A moment hierarchy for spins 1/2 on a polyhedron of 16 triangles and 8 quadrilaterals

All 18 sites have spin s = 1/2. H = Σ J Sᵢ·Sⱼ over 40 bonds:
J = 1 on the path 1–2–…–18, 1–15, 1–17, 1–18, 2–15, 2–17, 3–8, 3–12, 4–13, 4–15, 5–8, 5–10, 6–8, 6–10, 7–9, 7–10, 8–11, 9–11, 10–13, 12–17, 14–16, 14–17, 15–18, 16–18
It has 262,144 states and 8 site symmetries. Enclose its ground-state energy E₀.

Bounds are rounded outwards (lower ones down, upper ones up). Gaps and percentages come from the printed bounds.

Luttinger–Tisza. As a matrix, J + diag(μ) ⪰ 0 for μ = 1.38 on {1,6,9,16}, 2.83 on {2,5,11,14}, 3.96 on {3,4,12,13}, 2.2 on {7,18} and 4.14 on {8,10,15,17}. Then H + ½Σ μSᵢ² is a sum of squares, and E₀ ≥ −½Σ μ s(s+1) = −½(4×1.38×0.75 + 4×2.83×0.75 + 4×3.96×0.75 + 2×2.2×0.75 + 4×4.14×0.75) ≥ −20.115. With s² instead, unentangled states have ⟨H⟩ ≥ −6.705.

Or split H into solvable pieces and their symmetry images, and add up the minima. S(A) sums the spins on the sites A:
  0.25 S₃·S(2,4,8,12) ≥ −0.25×(1/2)×(2 + 1) = −0.375; likewise S₄·S(3,5,13,15), S₁₂·S(3,11,13,17) and S₁₃·S(4,10,12,14)
  0.25 S₂·S(3,15,17) ≥ −0.25×(1/2)×(3/2 + 1) = −0.3125; likewise S₅·S(4,8,10), S₁₁·S(8,10,12) and S₁₄·S(13,15,17)
  0.25 S₃·S(2,4,8) ≥ −0.25×(1/2)×(3/2 + 1) = −0.3125 [8 images]
  0.25 S₈·S(3,5,11) ≥ −0.25×(1/2)×(3/2 + 1) = −0.3125; likewise S₁₀·S(5,11,13), S₁₅·S(2,4,14) and S₁₇·S(2,12,14)
  0.25 S(1,2,15)² ≥ 0.25×(1/2)×(3/2) = 0.1875 [8 images]
  0.25 S(1,15,18)² ≥ 0.25×(1/2)×(3/2) = 0.1875 [8 images]
Pairs in several pieces get their full J: 2×0.5 = 1 on 1–2, 1–15, 1–18, 7–8; 4×0.25 = 1 on 2–3, 3–4, 3–8; 0.5 + 2×0.25 = 1 on 2–15 (and pairs equivalent by symmetry). Subtract the squares' s(s+1) terms, 12×0.75 = 9. So E₀ ≥ −4×0.375 − 4×0.3125 − 8×0.3125 − 4×0.3125 + 8×0.1875 + 8×0.1875 − 9 = −12.5. Luttinger–Tisza's optimum would make 0.25 S₃·S(2,4,8,12) ≈ −0.74, below its minimum.

Singlets on 1–15, 2–3, 4–5, 6–10, 7–9, 8–11, 12–13, 14–16, 17–18 give E₀ ≤ −9×0.75 = −6.75.

Matrix-product states of spin 0 keeping 10, 30 and 100 multiplets (0.9 s) certify E₀ ≤ −10.323, −10.333 and −10.333. From below, minimize ⟨H⟩ over moments that obey ⟨O†O⟩ ≥ 0 for O in a growing span of operators, and two commutator conditions that any ground state meets. Quadratics are Sᵢ·Sⱼ, Sᵢ×Sⱼ and the symmetric traceless tensors SᵢᵃSⱼᵇ. Gaps are relative to the best trial energy, −10.333:
  the identity and the 18 spins, which is Luttinger–Tisza with the best μ (35 moments, <0.1 s): E₀ ≥ −20.104, gap 95%
  + quadratics on the 40 bonds (309 moments, 0.2 s): E₀ ≥ −10.921, gap 5.7%
  + quadratics on 92 pairs within distance 2 (1106 moments, 1 s): E₀ ≥ −10.612, gap 2.7%
  + quadratics on all 153 pairs (1429 moments, 3 s): E₀ ≥ −10.523, gap 1.8%
  + ⟨[H, Sᵢ·Sⱼ×Sₖ]⟩ = 0 (1429 moments, 3 s): E₀ ≥ −10.495, gap 1.6%
  + ⟨[O†, [H, O]]⟩ ≥ 0 (1429 moments, 13 s): E₀ ≥ −10.463, gap 1.3%
So −0.5813 ≤ E₀/18 ≤ −0.5740. Entanglement gains at least −6.705 + 10.333 = 3.628, and the enclosure's width, 0.13, is 3.6% of that.

The quadratics gain 9.581 in reaching −10.523. That bound falls to −10.677 (2% of the gain lost) without Sᵢ·Sⱼ, falls to −10.610 (under 1% of the gain lost) without Sᵢ×Sⱼ and falls to −10.533 (under 1% of the gain lost) without the tensors.

Uncertified mean ⟨Sᵢ·Sⱼ⟩ in the last relaxation (trial state in brackets), for 52 of the 153 pairs:
  distance 1: −0.067 (0.023) on 4 pairs like 1–2, −0.189 (−0.234) on 8 pairs like 1–15, −0.431 (−0.439) on 4 pairs like 1–18, −0.402 (−0.406) on 4 pairs like 2–3, −0.323 (−0.326) on 8 pairs like 2–15, −0.343 (−0.339) on 4 pairs like 3–4, −0.295 (−0.285) on 4 pairs like 3–8
  distance 2: −0.012 (−0.069) on 4 pairs like 1–3
  distance 3: −0.050 (−0.092) on 8 pairs like 1–5
  distance 4: −0.015 (−0.043) on 4 pairs like 1–6
The pieces' gap of 21% arises as the trial state's unrounded correlations give 0.25 S₃·S(2,4,8,12) ≈ −0.34 against −0.375, 0.25 S₂·S(3,15,17) ≈ −0.26 against −0.3125, 0.25 S₃·S(2,4,8) ≈ −0.26 against −0.3125, 0.25 S₈·S(3,5,11) ≈ −0.23 against −0.3125, 0.25 S(1,2,15)² ≈ 0.29 against 0.1875 and 0.25 S(1,15,18)² ≈ 0.22 against 0.1875.

With ⟨H⟩ at most the trial energy, quadratics and commutators certify that in any ground state ⟨Sᵢ·Sⱼ⟩, averaged over the 4 pairs like 1–2, is in [−0.265, 0.059], which leaves its sign open. Likewise S(S+1) ≤ 1.7, so the total spin is 0.